Random pinning in a harmonic Lieb lattice: the zero-point energy

Atoms of mass 1 (A) and 2 (B) on the infinite Lieb lattice (A sites at the corners of squares and B sites on their edges) have one displacement x each. An A site (1/3 of all) has 4 neighbours, and a B site has 2 neighbours. A bond costs ½K(x_i − x_j)², with K = 1, and each site has a tether ½x². Independently, with probability 1/2, each tether has its stiffness multiplied by 9.
Bound the quantum ground-state energy per atom, e, with ħ = 1.

Bounds and ranges, including those in percent, are rounded outwards (lower ends down, upper ends up). Gaps and other percentages come from the printed bounds.

Let ξ = 1 or 9 be the factor on a tether's stiffness, so that ξ_k = ⟨ξᵏ⟩ = 5, 41, 365, 3281. With D the force-constant matrix in mass-weighted coordinates, e = ½ tr √D per atom. This is 0.761059 to 0.761060 if every ξ = 1, and 1.379312 to 1.379313 if every ξ = 9. It is jointly concave in the ξ's and, as a trace norm, jointly convex in their square roots. By Jensen's inequality, the uniform crystal with ξ = 5 gives e ≤ 1.1174, and that with ξ = 4 = ⟨√ξ⟩² gives e ≥ 1.0410. Raising one ξ lowers D^(−1/2), and with it the slope of e in any other, so e is also concave in the probability. Two pure domains thus give e ≥ 1/2 × 0.761059 + 1/2 × 1.379312 ≥ 1.0701.

At most μ₀ = 1 mode per atom can have ω > 0. The moments μ_k = tr Dᵏ per atom are sums over closed walks on the atoms. Staying has the weight (4 + ξ)/m on A and (2 + ξ)/m on B, and stepping along a bond −K/m. Using one tether j times brings a factor ξ_j:
μ₁ = 2 + (2/3)ξ₁ = 16/3
μ₂ = 22/3 + (10/3)ξ₁ + ½ξ₂ = 89/2
μ₃ = 32 + 20ξ₁ + (9/2)ξ₂ + (5/12)ξ₃ = 5623/12
μ₄ = 436/3 + (356/3)ξ₁ + (109/3)ξ₂ + (4/3)ξ₁² + (17/3)ξ₃ + (3/8)ξ₄ = 44483/8

Now 2e sums ω over the modes, and μ_k sums ω²ᵏ. By Hölder's inequality, e ≤ ½√(μ₀μ₁) ≤ 1.1548 and e ≥ ½√(μ₁³/μ₂) ≥ 0.9231. Polynomials that are nonnegative for ω ≥ 0 and have no odd power beyond ω, summed over the modes, do better:
(ω − 1.5)²(ω − 3.5)²(ω² + 10ω + 30.25) = ω⁶ − 34.25ω⁴ + 576.4375ω² − 1312.5ω + 833.765625 ≥ 0, so 2625e ≤ 833.765625μ₀ + 576.4375μ₁ − 34.25μ₂ + μ₃, or e ≤ 1.0867.
ω(ω − 2)²(ω − 4)²(11ω³ + 132ω² + 556ω + 864) = 11ω⁸ − 456ω⁶ + 6576ω⁴ − 47360ω² + 55296ω ≥ 0, so 110592e ≥ 47360μ₁ − 6576μ₂ + 456μ₃ − 11μ₄, or e ≥ 1.0169.

Such polynomials with n double roots need the moments up to μ_2n, and the best roots are Gauss nodes. The moments are exact, from an expansion in the fluctuations of ξ with the listed number of terms.
n | μ_2n/μ_(2n−1) | terms | e ≥ | e ≤ | gap/upper bound | seconds from n − 1 to n
2 | 11.9 | 32 | 1.032 | 1.086 | 5.0% | 0.003
3 | 12.9 | 92 | 1.0669 | 1.0729 | 0.56% | 0.003
4 | 13.2 | 248 | 1.07151 | 1.07240 | 0.083% | 0.005
5 | 13.2 | 640 | 1.07201 | 1.07236 | 0.033% | 0.007
6 | 13.2 | 1621 | 1.072201 | 1.072326 | 0.012% | 0.01
8 | 13.2 | 10048 | 1.072311 | 1.072317 | 0.00056% | 0.07
In all, 1.072311 ≤ e ≤ 1.072317.

The random mixture lies 0.198% to 0.200% above two pure domains. At other probabilities, with n = 13:
probability | μ₁ | μ₂ | e ≥ | e ≤ | excess over domains
0.1 | 3.2 | 107/6 | 0.823692 | 0.823693 | 0.098% to 0.099%
0.25 | 4 | 167/6 | 0.917271 | 0.917272 | 0.179% to 0.181%
0.75 | 20/3 | 367/6 | 1.226300 | 1.226301 | 0.126% to 0.127%
0.9 | 112/15 | 427/6 | 1.318219 | 1.318220 | 0.055% to 0.056%